Two-dimensional Be³⁺ in a harmonic wire, odd in x: a moment bootstrap for the energy, and which identities to add

An electron moves in the xz plane at distance r from a charge 4 fixed at the origin, and at distance ρ from the z axis. A harmonic trap centred on the origin has frequency 0 along z and 5 across. E is the lowest level that is odd in x. In atomic units
  H = −∇²/2 + V, with V = 25ρ²/2 − 4/r.
A large variational calculation gives E ≈ −0.18325 (computed), and the continuum for this symmetry starts at 7.5. The task is to prove a lower bound without a basis set.

The configurations are 0 ≤ ρ ≤ r. The lowest state is unique and has no nodes beyond those that its symmetry forces, so it is χ times a function of r and ρ², where χ = x. As ∇²χ = 0, ∇²(χf) = χΔf, where Δf = ∇²f + 2∇χ·∇f/χ. Then, off the axis,
  |∇r|² = 1, |∇ρ|² = 1, ∇r·∇ρ = ρ/r, Δr = 3/r, Δρ = 2/ρ.

Let ψ be the lowest state, ⟨X⟩ the mean of X with weight |ψ|², and g = ∇ ln(ψ/χ). For any function f, ⟨f(H − E)⟩ = 0, which after integrating by parts reads
  ⟨f|g|²/2 + f(V − E) − Δf/4⟩ = 0.
For any vector field Y, integrating by parts gives
  ⟨Y·g + div Y/2⟩ = 0,
where div includes the weight |χ|², so that div(h∇v) = ∇h·∇v + hΔv. Here Y and ∇f must stay bounded near the charges, have no jumps, and grow at most like a power, so that no boundary term is left. The bootstrap keeps a few of these identities, forgets that they come from a wave function, and allows any probability distribution of the configuration and of g that satisfies them. The bound is the lowest energy of any allowed distribution. An identity that this distribution already satisfies can't improve it alone. One that it violates may not either, if other distributions tie with it. To prove a bound, add the identities with multipliers, so that f and Y become sums, and κ multiplies the virial theorem, ⟨|g|²/2 − V′/2⟩ = 0, where V′ is the derivative of V with respect to a dilation, which multiplies each term by its degree in length. Completing the square in g gives
  ⟨f(V − E) − κV′/2 − Δf/4 + div Y/2 − |Y|²/(2(f + κ))⟩ ≤ 0, provided that f ≥ 0 and f + κ ≥ 0.
So if the function in these brackets is nowhere negative with E₀ in place of E, then (E − E₀)⟨f⟩ ≥ 0, and E ≥ E₀. “Proved” means that this was verified rigorously for all configurations by Bernstein subdivision. Proved bounds are rounded down, and the gaps and their percentages come from the bounds and E as printed. Limits are for ε → 0⁺, and a vanishing probability can still add to a mean that is large there. The distributions are rounded, so they meet even the kept identities only to within about 3% of their terms.

Each round scans a list of 17 simple identities for single additions, taking each f with its matching Y. It also looks for groups, by adding all the identities up to some degree and, if they gain, dropping the least useful in turn. It sets aside additions that gain too little, are numerically doubtful, or would bring more than 6 new identities or 17 in all. Of the rest it keeps the one with the largest estimate of ln(old gap/new gap)/(n + 1), even if another has a better bound. Here n is the number of identities added, and the gap is to the computed E. Any other additions shown are picked afterwards, and only if their bounds are worse and don't nearly tie. The tests on the distributions also come afterwards, and play no part in the choice.

Start with (1) and (2):
  (1) f = 1: ⟨|g|²⟩/2 + 25⟨ρ²⟩/2 − 4⟨1/r⟩ − E = 0.
  (2) Y = ∇r: ⟨∇r·g⟩ + 3⟨1/r⟩/2 = 0.
With f = 1 and Y = 2.67∇r, E ≥ −3.6 is proved, which leaves a gap of 3.4 to the computed E.
The allowed distribution with the lowest energy is about this one (computed), which no wave function has:
  probability 0.89 at r = 0.5, ρ = 0 (along the axis), with g = −2.67∇r
  probability 0.11 at r = 1/ε, ρ = 0 (far away, along the axis), with g = −2.67∇r

Round 1. Some of the candidate identities, tested on this distribution with E = −3.6:
  (3) Y = ρ∇ρ: ⟨ρ∇ρ·g⟩ + 3/2 = 0.
    Here the left side is 0 + 1.50 ≈ 1.50.
  (4) The virial theorem, from ⟨[H, G]⟩ = 0 for the generator G of dilations: ⟨|g|²⟩/2 − 2⟨1/r⟩ − 25⟨ρ²⟩/2 = 0.
    Here the left side is 3.56 − 3.56 + 0 ≈ 0.00.
  (5) f = r: ⟨r|g|²⟩/2 − 3⟨1/r⟩/4 − 4 + 25⟨rρ²⟩/2 − E⟨r⟩ = 0.
    Here the left side tends to +∞.
  (6) Y = r∇r: ⟨r∇r·g⟩ + 2 = 0.
    Here the left side tends to −∞.
Adding identities to those kept so far would give (computed):
  (3): E ≥ −1.0
  (4): no gain (meaning under about 1% of what is left to gain)
  (5) and (6): no gain
Keep (3). With f = 1 and Y = 2.87∇r + 2.1ρ∇ρ, E ≥ −0.98 is proved, which leaves a gap of 0.80.
The allowed distribution with the lowest energy is about this one (computed), which no wave function has:
  probability 1 at r = 0.4, ρ = 0.4 (perpendicular to the axis), with g = −2.87∇r − 0.84∇ρ

Round 2. Some of the candidate identities, tested on this distribution with E = −0.98:
  (4) as above.
    Here the left side is 6.88 − 5.00 − 2.00 ≈ −0.12.
  (7) f = r³: ⟨r³|g|²⟩/2 − 15⟨r⟩/4 − 4⟨r²⟩ + 25⟨r³ρ²⟩/2 − E⟨r³⟩ = 0.
    Here the left side is 0.44 − 1.50 − 0.64 + 0.13 + 0.06 ≈ −1.51.
  (8) Y = r³∇r: ⟨r³∇r·g⟩ + 3⟨r²⟩ = 0.
    Here the left side is −0.237 + 0.480 ≈ 0.243.
  (9) f = ρ²: ⟨ρ²|g|²⟩/2 − 3/2 − 4⟨ρ²/r⟩ + 25⟨ρ⁴⟩/2 − E⟨ρ²⟩ = 0.
    Here the left side is 1.10 − 1.50 − 1.60 + 0.32 + 0.16 ≈ −1.52.
  (10) Y = ρ²∇r: ⟨ρ²∇r·g⟩ + 5⟨ρ²/r⟩/2 = 0.
    Here the left side is −0.59 + 1.00 ≈ 0.41.
  (5) as above.
    Here the left side is 2.75 − 1.88 − 4.00 + 0.80 + 0.39 ≈ −1.94.
  (6) as above.
    Here the left side is −1.48 + 2.00 ≈ 0.52.
Adding identities to those kept so far would give (computed):
  (4): no gain
  (7) and (8): no gain
  (9) and (10): E ≥ −0.29
  (5) and (6): no gain
Keep (9) and (10). Leaving one of them out would give, for example (computed):
  (9) alone: no gain
With f = 1 + 0.26ρ² and Y = (2.67 + 2.8ρ²)∇r + 2.443ρ∇ρ, E ≥ −0.294 is proved, which leaves a gap of 0.11.
The allowed distribution with the lowest energy is about this one (computed), which no wave function has:
  probability 0.42 at r = 0.624, ρ = 0.624 (perpendicular to the axis), with g = −3.41∇r − 1.38∇ρ
  probability 0.36 at r = 0.196, ρ = 0.196 (perpendicular to the axis), with g = −2.75∇r − 0.47∇ρ
  probability 0.22 at r = 1/ε, ρ = 0 (far away, along the axis), with g = −2.67∇r

Round 3. Some of the candidate identities, tested on this distribution with E = −0.294:
  (5) as above.
    Here the left side tends to +∞.
  (6) as above.
    Here the left side tends to −∞.
  (11) Y = rρ∇ρ: ⟨rρ∇ρ·g⟩ + 3⟨r⟩/2 + ⟨ρ²/r⟩/2 = 0.
    Here the left side tends to +∞.
  (12) f = r²: ⟨r²|g|²⟩/2 − 2 − 4⟨r⟩ + 25⟨r²ρ²⟩/2 − E⟨r²⟩ = 0.
    Here the left side tends to +∞.
  (4) as above.
    Here the left side is 7.47 − 5.02 − 2.22 ≈ 0.23.
  (13) f = rρ²: ⟨rρ²|g|²⟩/2 − 3⟨r⟩/2 − 7⟨ρ²/r⟩/4 − 4⟨ρ²⟩ + 25⟨rρ⁴⟩/2 − E⟨rρ²⟩ = 0.
    Here the left side tends to −∞.
  (14) Y = rρ²∇r: ⟨rρ²∇r·g⟩ + 3⟨ρ²⟩ = 0.
    Here the left side is −0.498 + 0.532 ≈ 0.034.
  (15) Y = r²∇r: ⟨r²∇r·g⟩ + 5⟨r⟩/2 = 0.
    Here the left side tends to −∞.
Adding identities to those kept so far would give (computed):
  (5) and (6): E ≥ −0.290
  (4), (5), (6), (11) and (12): E ≥ −0.188
  (4): E ≥ −0.286
  (13) and (14): no gain
  (12) and (15): no gain
Keep (4), (5), (6), (11) and (12). Leaving one of them out would give, for example (computed):
  (4), (5), (6) and (11) alone: E ≥ −0.216
  (5), (6), (11) and (12) alone: E ≥ −0.204
With f = 1 + 0.5825r + 0.035r² + 0.0152ρ², Y = (3.1109 + 2.72r + 0.127ρ²)∇r + (0.7333ρ + 3.7rρ)∇ρ and κ = 0.113, E ≥ −0.1881 is proved, which leaves a gap of 0.0049.
The allowed distribution with the lowest energy is about this one (computed), which no wave function has:
  probability 0.49 at r = 0.337, ρ = 0.337 (perpendicular to the axis), with g = −3.07∇r − 0.51∇ρ
  probability 0.15 at r = 0.71, ρ = 0.71 (perpendicular to the axis), with g = −3.29∇r − 1.54∇ρ
  probability 0.15 at r = 0.88, ρ = 0.65 (at 48° to the axis), with g = −3.35∇r − 1.56∇ρ
  probability 0.11 at r = 0.64, ρ = 0 (along the axis), with g = −3.23∇r
  probability 0.1 at r = 0.18, ρ = 0 (along the axis), with g = −2.95∇r

Round 4. Some of the candidate identities, tested on this distribution with E = −0.1881:
  (15) as above.
    Here the left side is −1.24 + 1.23 ≈ −0.01.
  (14) as above.
    Here the left side is −0.578 + 0.584 ≈ 0.006.
Adding identities to those kept so far would give (computed):
  (15): E ≥ −0.1878
  (14): E ≥ −0.1868
Keep (14). With f = 1 + 0.675r + 0.034r² + 0.13744ρ², Y = (3.20472 + 2.84r + 0.666ρ² + 0.6rρ²)∇r + (1.0383ρ + 3.6rρ)∇ρ and κ = 0.15, E ≥ −0.1869 is proved, which leaves a gap of 0.0037.
One more round was tried, but did not end in a better proved bound.

With 11 identities, the gap is 0.11% of the first one, and 0.048% of the binding energy.